Closed-form bounds for a C₁₄H₁₄ hydrocarbon with one hexagon in the Hubbard model

The molecule is C₁₄H₁₄, with the SMILES C=CC=CC=CC=Cc1ccccc1. Its 14 carbons, numbered in that order, have one π orbital each, and the 14 bonds are 1–2–…–14 and 9–14. The Hamiltonian is H = −t Σ hᵢⱼ + U Σ nᵢ↑nᵢ↓, where hᵢⱼ = Σσ (c†ᵢσ cⱼσ + h.c.) hops along a bond. Here t = 1 and U = 12, so energies are in units of t.

We bracket E₀, the lowest energy of this finite lattice model with 14 π electrons, from the bond graph and its spectrum. Working figures are rounded, while bounds come from interval arithmetic.

Bounds are rounded outwards (lower ones down, upper ones up), and working figures to the nearest. Gaps and percentages come from the printed bounds, and a percentage after “at least” is rounded down.

The graph is bipartite, with the seven atoms 1, 3, 5, 7, 9, 11 and 13 on one sublattice and seven on the other, so by Lieb's theorem the ground state has spin 0. Its adjacency matrix A has no zero eigenvalues, and the eigenvalues are ±x, where y = x² solves y⁷ − 14y⁶ + 76y⁵ − 204y⁴ + 286y³ − 202y² + 61y − 4 = 0. So x = 2.15830, 1.86755, 1.57475, 1.25341, 1, 0.84541 and 0.29735. Dropping the repulsion gives E₀ ≥ −2Σx ≥ −17.994.

At half filling the repulsion equals 6Σ(nᵢ − 1)². Give each atom all of its repulsion and half of each hop. Its d neighbours act as one orbital with hopping √d/2, so that star's lowest energy is 3 − √(9 + d). With one of degree 1, 12 of degree 2 and one of degree 3, E₀ ≥ −0.1623 − 12×0.3167 − 0.4642 = −4.4269.

Langer and Mattis's bound splits H − 42 by spin, into two copies of Tσ + 3Σsᵢ(nᵢσ − ½), where Tσ is one spin's hopping and sᵢ = 2nᵢ,−σ − 1 = ±1 is conserved. With s the diagonal matrix of those signs, each is at least −½tr√(A² + 9 − 3(As + sA)). Changing sign on one sublattice reverses only the last term, so by concavity it can be dropped:
E₀ ≥ 42 − tr√(A² + 9) ≈ 42 − 2(3.6957 + 3.5338 + 3.3882 + 3.2513 + 3.1623 + 3.1168 + 3.0147) = −4.3256, and the certified bound is E₀ ≥ −4.326.

Counting closed walks avoids the eigenvalues. From tr A² = 28, Jensen's inequality gives E₀ ≥ 42 − 14√(2 + 9) ≥ −4.433. The graph has 14 bonds, 15 two-bond paths, 16 three-bond paths, one three-armed star and one 6-cycle, so tr A⁴ = 2×14 + 4×15 = 88 and tr A⁶ = 2×14 + 12×15 + 6×16 + 12×1 + 12×1 = 328. The Gauss rule with these moments of y = x² has nodes at the roots of 28y² − 133y + 90, 0.8173 and 3.9327, with weights 8.6852 and 5.3148. It can only overestimate √(y + 9), whose fourth derivative is negative, so E₀ ≥ −4.327, which recovers 99% of the 0.107 that Jensen lost.

For upper bounds, let the two spins fill the negative levels of −A with opposite staggered potentials ±Δ. At Δ = 5.8, with ω = √(x² + Δ²), each eigenvalue ±x contributes −x²/ω to the hopping energy and Δ/ω to the total staggered moment.

x | eigenvalues | ω | x²/ω | Δ/ω
2.15830 | 2 | 6.18856 | 0.75272 | 0.93721
1.86755 | 2 | 6.09325 | 0.57239 | 0.95187
1.57475 | 2 | 6.00998 | 0.41262 | 0.96506
1.25341 | 2 | 5.93389 | 0.26476 | 0.97744
1.00000 | 2 | 5.88558 | 0.16991 | 0.98546
0.84541 | 2 | 5.86129 | 0.12194 | 0.98954
0.29735 | 2 | 5.80762 | 0.01522 | 0.99869

The hopping energy is −4.61912, and the moment per atom is m = 0.972181. Each atom's double occupancy is (1 − mᵢ²)/4, and uneven moments only lower the total, so this spin-density wave's repulsion is at most 42(1 − m²) ≈ 2.30429, and E₀ ≤ −2.314.

A product of singlets puts the six-electron ground state on the hexagon {9, 10, 11, 12, 13, 14} (at most −1.3998) and the two-electron one on 1–2, 3–4, 5–6 and 7–8 (6 − √40 = −0.3246 each). The other four bonds average to zero, so E₀ ≤ −2.698.

With the product of singlets, −4.326 ≤ E₀ ≤ −2.698, a gap of 60% of that state's binding energy from separate atoms. A matrix-product state of bond dimension 200 reaches −3.186, so at least 29% of that gap is on the upper side. The ground state is also a trial state at any other U′, with energy E₀ + (U′ − 12)D, where D = Σ⟨nᵢ↑nᵢ↓⟩. Langer and Mattis's bound is −6.658 at U′ = 7 and −2.077 at U′ = 26.5, so (−2.077 + 3.186)/14.5 ≤ D ≤ (−3.186 + 6.658)/5. The mean double occupancy D/14 therefore lies between 0.005 and 0.050.